Weighted clusters for a compass–Heisenberg-type model on a four-coordinated tetragonal net, K = (1, 1), J = −0.3

Spins 1/2 with Pauli matrices σ = (X, Y, Z) sit on an infinite four-coordinated tetragonal net. Its 3D cell has eight sites (A1 to A8), and A6(0,0,1) is A6 shifted by (0,0,1) cells. Each cell's 16 bonds form two symmetry classes:
class 1, K₁ = 1: x-bonds A1–A3, A2–A8, A4–A6(0,0,1), A5–A7; y-bonds A1–A4, A2–A5(−1,−1,1), A3–A6, A7–A8(1,1,0) (making chains)
class 2, K₂ = 1: z-bonds A1–A2, A1–A2(1,0,−1), A3–A5, A3–A5(0,−1,0), A4–A8, A4–A8(0,1,1), A6–A7, A6–A7(−1,0,0) (making chains)
H = Σ K σᵞᵢσᵞⱼ + J Σ σᵢ·σⱼ counts each bond once, with J = −0.3. Here γ is the bond's own axis. Bound the ground-state energy per site, e.

Bounds are rounded outwards (lower ones down, upper ones up). Unless stated otherwise, gaps and percentages come from the printed numbers.

Let k₁, k₂ be the means of ⟨σᵞσᵞ⟩ over each class and c₁, c₂ those of ⟨σ·σ⟩ over each class. Then e = k₁ + k₂ − 0.3 c₁ − 0.3 c₂. A symmetry that permutes the bonds' axes permutes X, Y and Z with them, by a rotation that includes time reversal if the permutation is odd. One bond is diagonal in Bell states, with levels −0.1, −1.3, 0.7, 0.7. Term by term, e ≥ −2 × 1.3 = −2.6000.

Any state bounds e from above. These repeat a unit along the given cell vectors, perhaps with commuting or disjoint gates on top, so that interval arithmetic can evaluate them on the infinite lattice.
optimized unit | repeated by | e ≤
eight unentangled spins | (1,0,0) (0,1,0) (0,0,1) | −1 + 10⁻⁶
eight spins with 16 commuting gates exp(−iθSᶻSᶻ), one a bond, in local axes | (1,0,0) (0,1,0) (0,0,1) | −1.1928
one 16-site cluster | (1,1,0) (1,−1,−1) (0,0,1) | −1.1332
one 16-site cluster joined by four 4-site gates | (1,0,0) (1,−1,−2) (0,1,0) | −1.2011

For Anderson's cluster bound, spread one cell's total couplings, 8 for k₁, 8 for k₂, −2.4 for c₁ and −2.4 for c₂, over the matching terms in a cluster, to make an operator W. Averaged over its symmetry copies, ⟨W⟩ = 8e in the ground state, so e ≥ λ/8 for its lowest eigenvalue λ. The weights can be tuned, and other terms added with weights that cancel over equivalent places, since neither changes that average. These are five of 36 clusters tried with tuned weights, each the best trade-off of bound and simplicity in its size range, except III, picked as a weaker contrast:
I, A1 with its four neighbours: A1, A3, A4, A2, A2(1,0,−1)
II, a class-2 bond with its six neighbours: A1, A2, A4, A8, A3, A5(−1,−1,1), A1(−1,0,1), A2(1,0,−1)
III, an octagon: A1, A3, A5(0,−1,0), A3(0,−1,0), A6(0,−1,0), A4(0,−1,−1), A8, A4
IV, A1 with its four neighbours and six further sites: A1, A3, A4, A2, A2(1,0,−1), A8, A5(0,−1,0), A8(1,0,−1), A5(−1,−1,1), A1(1,0,−1), A1(−1,0,1)
V, an octagon with four of its twelve neighbours: A1, A2, A8, A4(0,−1,−1), A6(0,−1,0), A7(0,−1,0), A5(0,−1,0), A3, A4, A3(0,−1,0), A2(1,0,−1), A7(−1,−1,0)

The table has certified lower bounds on e, with the number of free weights in brackets. The gap is from a row's best bound to the best trial state's energy, relative to that energy's magnitude, 1.2011.
cluster | sites | bonds by class | equal weights | tuned weights | added pair terms | added four-site terms | gap | seconds
I | 5 | 2+2 | −1.3569 | none free | −1.2977 (2) | none free | 8.0% | <0.1
II | 8 | 4+4 | −1.3729 | −1.2754 (6) | −1.2379 (20) | not run | 3.1% | 0.5
III | 8 | 4+4 | −1.5969 | none free | −1.4355 (4) | −1.4214 (6) | 18% | 0.4
IV | 11 | 6+6 | −1.3481 | −1.2449 (8) | −1.2228 (47) | not run | 1.8% | 9
V | 12 | 8+8 | −1.2826 | none free | −1.2232 (3) | not run | 1.8% | 2
On IV, tuned weights close 70% of the gap from −1.3481 and added pair terms 15%. The 5 sites of I beat the 8 of III by 0.1237.

Number the sites of IV from 1 to 11. Each row's terms share its weight evenly.
for | terms | equal weight | mean in a ground state of that W | tuned weight
k₁ | 1–2, 1–3 | 8/3 | −0.375 | 4.3
k₁ | 4–6, 5–7 | 8/3 | −0.303 | 2
k₁ | 4–9, 5–8 | 8/3 | −0.496 | 1.7
k₂ | 1–4, 1–5 | 8/3 | −0.616 | 7.3
k₂ | 2–7, 3–6 | 8/3 | −0.867 | 0
k₂ | 4–11, 5–10 | 8/3 | −0.790 | 0.7
c₁ | 1–2, 1–3 | −0.8 | 0.630 | −1.4
c₁ | 4–6, 5–7 | −0.8 | 0.524 | −0.6
c₁ | 4–9, 5–8 | −0.8 | 0.818 | −0.4
c₂ | 1–4, 1–5 | −0.8 | −0.353 | −1.3
c₂ | 2–7, 3–6 | −0.8 | 0.370 | −0.5
c₂ | 4–11, 5–10 | −0.8 | −0.001 | −0.6
Equal weights let k₂ be −0.867 on 2–7 but −0.616 on the equivalent 1–4. Tuning gives these two terms the weights 0 and 3.7, and both means become −0.739 in a mixture of the tuned W's lowest states. With these rounded weights, interval Cholesky factorization proves W ≥ −9.9618, so e ≥ −1.2453. The table's −1.2449 comes from a separate certificate, with the weights tuned to seven decimals.

That optimum still tells apart operators that the lattice makes equivalent. Added terms equalize the sets (a), (b) and (c) in turn, each the best of up to four tried, using nine of the 39 further free weights.
set | added terms | mean just before its turn | weight
(a) | X₁X₆, Y₁Y₇ | −0.035 | −0.27
(a) | X₁X₇, Y₁Y₆ | −0.024 | 0.31
(a) | X₂X₅, Y₃Y₄ | −0.083 | −0.67
(a) | X₃X₄, Y₂Y₅ | −0.006 | 0.66
(a) | X₈X₁₀, Y₉Y₁₁ | −0.226 | −0.24
(a) | X₉X₁₁, Y₈Y₁₀ | −0.050 | 0.21
(b) | Z₁Z₆, Z₁Z₇ | −0.677 | 0.89
(b) | Z₃Z₄, Z₂Z₅ | −0.696 | −0.03
(b) | Z₈Z₁₀, Z₉Z₁₁ | −0.782 | −0.86
(c) | Z₁Z₈, Z₁Z₉ | −0.674 | 0.67
(c) | Z₂Z₄, Z₃Z₅ | −0.704 | −0.25
(c) | Z₇Z₁₀, Z₆Z₁₁ | −0.753 | −0.42
The twelve earlier weights are now 4.23, 1.85, 1.92, 6.45, −0.47, 2.02, −1.34, −0.56, −0.5, −1.7, −0.22, −0.48. With this rounding, W ≥ −9.8113, so e ≥ −1.2265, a gain of 0.0188. With unrounded weights, the three steps bring 63.4%, 24.5% and 12.1% of the gain. The table's −1.2228 comes from a separate certificate, with all 47 free weights tuned to seven decimals.

The best lower bound is the table's entry for IV with added pair terms, whose certificate isn't printed. So −1.2228 ≤ e ≤ −1.2011, which is 0.2011 to 0.2228 below the unentangled state's −1. Diagonalizing 16 sites with periods (1,1,0) (1,−1,−1) (0,0,1) gives an uncertified −1.2048.
uncertified mean | optimum of cluster IV | best trial state | difference × coefficient in e
k₁ | −0.3274 | −0.2647 | 0.0627
k₂ | −0.7589 | −0.8175 | −0.0586
c₁ | 0.7903 | 0.8390 | −0.0146
c₂ | −0.3355 | −0.4424 | 0.0321
The last column adds up to 0.0216, which differs from cluster IV's gap of 0.0217 owing to rounding.

Retuning cluster IV, without added terms, at other values of J gives these bounds, beside its uncertified means:
J | e ≥ | k₁ | k₂ | c₁ | c₂
−0.9 | −1.7233 | −0.12 | −0.51 | 0.75 | 0.46
−0.7 | −1.5178 | −0.30 | −0.60 | 0.69 | 0.19
−0.5 | −1.3616 | −0.35 | −0.67 | 0.70 | −0.02
−0.1 | −1.1658 | −0.34 | −0.80 | 0.81 | −0.52
0.1 | −1.3970 | −0.35 | −0.79 | −1.52 | −1.10
0.5 | −2.4948 | −0.41 | −0.68 | −1.50 | −1.31
Used as a trial state at another J, the original ground state has energy e + (c₁ + c₂)(J + 0.3), which can't be below that row's bound. Since e ≤ −1.2011, J = −0.1 gives c₁ + c₂ ≥ (−1.1658 + 1.2011)/0.2 ≥ 0.176 and J = −0.7 gives c₁ + c₂ ≤ (−1.5178 + 1.2011)/(−0.4) ≤ 0.792.